Bounds on the lowest ²B₂ and ⁴B₂ levels of three electrons on charges 1, 3/2 and 1 (isosceles triangle with apex angle 120°, R = 2.5 bohr)

Three electrons move in the continuum around fixed point charges: X(1) and X(3) are each a distance R from X(2), at an angle of 120°, where R = 2.5. In atomic units Ĥ = h₁ + h₂ + h₃ + 1/r₁₂ + 1/r₁₃ + 1/r₂₃, with h = −∇²/2 − 1/r_X(1) − (3/2)/r_X(2) − 1/r_X(3). Energies omit the Coulomb energy among the centres, 2·(3/2)/2.5 + 1/4.33 ≈ 1.431. The point group is C2v, with X(1) at (0, 2.17, −0.54), X(2) at (0, 0, 0.71) and X(3) at (0, −2.17, −0.54). In each of the sectors ²B₂ (transforming like y) and ⁴B₂, the levels are E₀ ≤ E₁ ≤ …, with each multiplet counted once. Enclose E₀.

Bounds are rounded outwards (lower ones and ρ down, upper ones up). Percentage gaps come from the printed numbers.

The simplest bound unites the centres. With the hydrogen-like g_A = −∇²/2 − 3.5/r_A, h = (2/7)g_X(1) + (3/7)g_X(2) + (2/7)g_X(3), so dropping the repulsion and filling each g's shells gives at least −13.78125 for doublets (1s² 2s) and −9.1875 for quartets (1s 2s 2p). The states of h below −0.313 are counted by the eigenvalues above 1 of its Birman–Schwinger kernel. Expanding that in 1518 Sturmians, with a bound on the rest, shows that eigenvalue number 29 is at most 0.975, so there are only 28: 12×a₁ + 7×b₂ + 6×b₁ + 3×a₂. Gaussian orbitals |i⟩ approximate those, and 2×b₁ + 3×a₁ + 2×b₂ + a₂ more allow for correlation. Bounds on their residuals prove h ≥ Σ eᵢ|i⟩⟨i| − 0.313(1 − P), where P projects on all 36. These are the main ones used below, with their radius about the centre of charge, their mean inverse distance from each kind of centre (which shows where they sit) and their e:

orbital | √⟨r²⟩ | ⟨1/r_X(1)⟩ | ⟨1/r_X(2)⟩ | e
1a₁ | 1.33 | 0.42 | 1.46 | −1.9436
1b₂ | 2.43 | 0.67 | 0.45 | −1.3048
2a₁ | 2.45 | 0.63 | 0.58 | −1.2248
1b₁ | 2.60 | 0.35 | 0.49 | −0.9149
3a₁ | 2.9 | 0.37 | 0.47 | −0.8591
4a₁ | 3.5 | 0.33 | 0.37 | −0.7064
2b₂ | 3.3 | 0.37 | 0.41 | −0.6939
1a₂ | 3.7 | 0.33 | 0.32 | −0.6303
3b₂ | 4.8 | 0.29 | 0.28 | −0.5764

Without repulsion a configuration has its bare energy, the sum of its e. Bazley's projection restores part of the repulsion: by Cauchy–Schwarz, 1/r₁₂ is at least the operator that is (Q r₁₂ Q)⁻¹ on a set Q of orbital pairs and 0 elsewhere. One use of it is to split Ĥ into pairs, as half the sum of hᵢ + hⱼ + 2/rᵢⱼ. Each term is then above −2.527 (³B₂) as a triplet and −2.662 (¹A₁) as a singlet. That gives (3/4)(−2.527 − 2.662) ≥ −3.892 for doublets, which have on average 3/2 pairs of each kind, and (3/2)(−2.527) ≥ −3.791 for quartets, whose three pairs are all triplets. With the three projected repulsions kept together, a state with an electron outside P is only known to lie above the other two electrons' bound plus that electron's −0.313. That is a ceiling on the bounds, at −3.176 − 0.313 = −3.489 for doublets and −2.873 − 0.313 = −3.186 for quartets. With all pairs in Q, the sectors with the lowest bounds are:

sector | lowest configuration | bare | configurations | E₀ ≥
²B₂ | (1a₁)² 1b₂ | −1.9436 − 1.9436 − 1.3048 = −5.1920 | 3945 | −3.751
²A₁ | (1a₁)² 2a₁ | −1.9436 − 1.9436 − 1.2248 = −5.1120 | 4111 | −3.644
²B₁ | (1a₁)² 1b₁ | −1.9436 − 1.9436 − 0.9149 = −4.8021 | 3824 | ceiling
²A₂ | (1a₁)² 1a₂ | −1.9436 − 1.9436 − 0.6303 = −4.5175 | 3660 | ceiling
⁴B₂ | 1a₁ 1b₂ 2a₁ | −1.9436 − 1.3048 − 1.2248 = −4.4732 | 1815 | −3.467
⁴A₂ | 1a₁ 1b₂ 1b₁ | −1.9436 − 1.3048 − 0.9149 = −4.1633 | 1760 | ceiling
⁴B₁ | 1a₁ 2a₁ 1b₁ | −1.9436 − 1.2248 − 0.9149 = −4.0833 | 1772 | ceiling
⁴A₁ | 1a₁ 2a₁ 3a₁ | −1.9436 − 1.2248 − 0.8591 = −4.0275 | 1793 | ceiling

The next bare energies in ²B₂ are (1a₁)² 2b₂ at −4.5811, 1a₁ 1b₂ 2a₁ at −4.4732 and (1a₁)² 3b₂ at −4.4636. The next bare energies in ⁴B₂ are 1a₁ 1b₂ 3a₁ at −4.1075, 1a₁ 1b₂ 4a₁ at −3.9548 and 1a₁ 2a₁ 2b₂ at −3.8623. With Q limited to pairs of the lowest orbitals (28 s in all), the ceiling and the first two levels' bounds are:

orbitals | ²B₂ ceiling | E₀ ≥ | E₁ ≥ | ⁴B₂ ceiling | E₀ ≥ | E₁ ≥
2 | −3.539 | −4.120 | −4.070 | −3.482 | −4.120 | −3.863
3 | −3.532 | −3.913 | −3.805 | −3.205 | −3.751 | −3.599
4 | −3.530 | −3.911 | −3.803 | −3.205 | −3.751 | −3.599
6 | −3.522 | −3.903 | −3.796 | −3.202 | −3.505 | −3.501
9 | −3.519 | −3.790 | −3.783 | −3.199 | −3.494 | −3.430
13 | −3.517 | −3.785 | −3.646 | −3.194 | −3.488 | −3.342
28 | −3.513 | −3.778 | ceiling | −3.192 | −3.482 | ceiling
32 | −3.501 | −3.763 | ceiling | −3.187 | −3.471 | ceiling
36 | −3.489 | −3.751 | ceiling | −3.186 | −3.467 | ceiling

For a normalized ψ of K symmetrized correlated Gaussians, λ = ⟨Ĥ⟩ is an upper bound and r = (Ĥ − λ)ψ is the residual. If λ < ρ ≤ E₁, then (Ĥ − E₀)(Ĥ − ρ) ≥ 0, which gives Temple's E₀ ≥ λ − ‖r‖²/(ρ − λ). Even with half its kinetic energy, h is certified to stay above −3.3. So with T the electrons' kinetic energy and any s > 0, Ĥ + c ≥ (T + s)/2 for c = 9.9 + s/2. Dividing the product by Ĥ + c discounts the residual's short wavelengths, and gives the weighted bound E₀ ≥ λ − μ(ρ + c)/(ρ − λ) for a certified μ ≥ 2⟨r|(T + s)⁻¹|r⟩. Both norms are rounded up far enough to cover the rounding of λ.

²B₂ has ρ = −3.489, s = 2 and c = 10.9:

K | λ | ‖r‖² | μ | Temple's bound | weighted bound | seconds
4 | −3.635 | 1.98 | 0.117 | −17.2 | −9.574 | 0.3
8 | −3.674 | 1.52 | 0.0566 | −11.90 | −5.942 | 0.7
16 | −3.696 | 1.05 | 0.0245 | −8.77 | −4.574 | 1.4
32 | −3.706 | 0.659 | 0.00924 | −6.75 | −4.022 | 3.8
64 | −3.7100 | 0.377 | 0.00264 | −5.42 | −3.7986 | 16
128 | −3.7110 | 0.207 | 0.000700 | −4.644 | −3.7344 | 64
256 | −3.71130 | 0.101 | 0.000148 | −4.166 | −3.71624 | 260

In the last row ρ − λ = 0.22230, so the weighted bound subtracts 0.000148·7.411/0.22230 ≤ 0.00494.

⁴B₂ has ρ = −3.186, s = 2 and c = 10.9:

K | λ | ‖r‖² | μ | Temple's bound | weighted bound | seconds
4 | −3.406 | 1.71 | 0.0665 | −11.18 | −5.738 | 0.3
8 | −3.434 | 1.13 | 0.0274 | −8.00 | −4.287 | 0.5
16 | −3.445 | 0.761 | 0.0106 | −6.39 | −3.761 | 1.3
32 | −3.4500 | 0.473 | 0.00300 | −5.25 | −3.5377 | 5.7
64 | −3.4512 | 0.236 | 0.000842 | −4.342 | −3.4757 | 18
128 | −3.45159 | 0.134 | 0.000193 | −3.957 | −3.45720 | 60
256 | −3.45166 | 0.0577 | 4.22×10⁻⁵ | −3.669 | −3.45289 | 250

In the last row ρ − λ = 0.26566, so the weighted bound subtracts 4.22×10⁻⁵·7.714/0.26566 ≤ 0.00123.

Here are the lower bounds together. In brackets is each one's gap to the best upper bound, relative to the ionization energy (the ion's ground energy, from a separate trial function, less this level's upper bound: −3.142 + 3.711 = 0.569 for ²B₂) and the mean electron repulsion (0.953 for ⁴B₂).

method | ²B₂ | ⁴B₂
united centres | −13.782 (1770%) | −9.188 (602%)
bare | −5.1920 (260%) | −4.4732 (107%)
pairs | −3.892 (32%) | −3.791 (36%)
Bazley, 36 orbitals | −3.751 (7.0%) | −3.467 (1.6%)
Temple | −4.166 (80%) | −3.669 (23%)
weighted | −3.71624 (0.87%) | −3.45289 (0.13%)
E₀ ∈ | [−3.71624, −3.71130] | [−3.45289, −3.45166]

⁴B₂ − ²B₂ is in [0.25841, 0.26458], and the first row whose bound on ⁴B₂ proves that order is "Bazley, 36 orbitals". Adding at most 1.431 for the centres puts ²B₂ below −2.280, at least 0.155 below separated centres with one 1s electron on a charge 3/2, one 1s electron on a charge 1 and one 1s electron on another charge 1 (−9/8 − 1/2 − 1/2 = −2.125), which is not the only way to break up. Adding at least 1.430 for the centres puts ⁴B₂ above −2.023, at least 0.102 above separated centres with one 1s electron on a charge 3/2, one 1s electron on a charge 1 and one 1s electron on another charge 1. The lowest doublet is ²B₂, as the same methods give ²A₁ ≥ −3.644 and at least −3.489 in every other sector. The lowest quartet is ⁴B₂, as the same methods give at least −3.186 in every other sector. The last trial functions have these means, which are not bounds (Σ runs over the electrons or their pairs, and equivalent centres are averaged):

state | kinetic energy | r₁₂ | Σ1/rᵢⱼ | Σ1/r_X(1) | Σ1/r_X(2)
²B₂ | 2.060 | 3.11 | 1.221 | 1.580 | 2.554
⁴B₂ | 2.447 | 3.65 | 0.953 | 1.685 | 2.321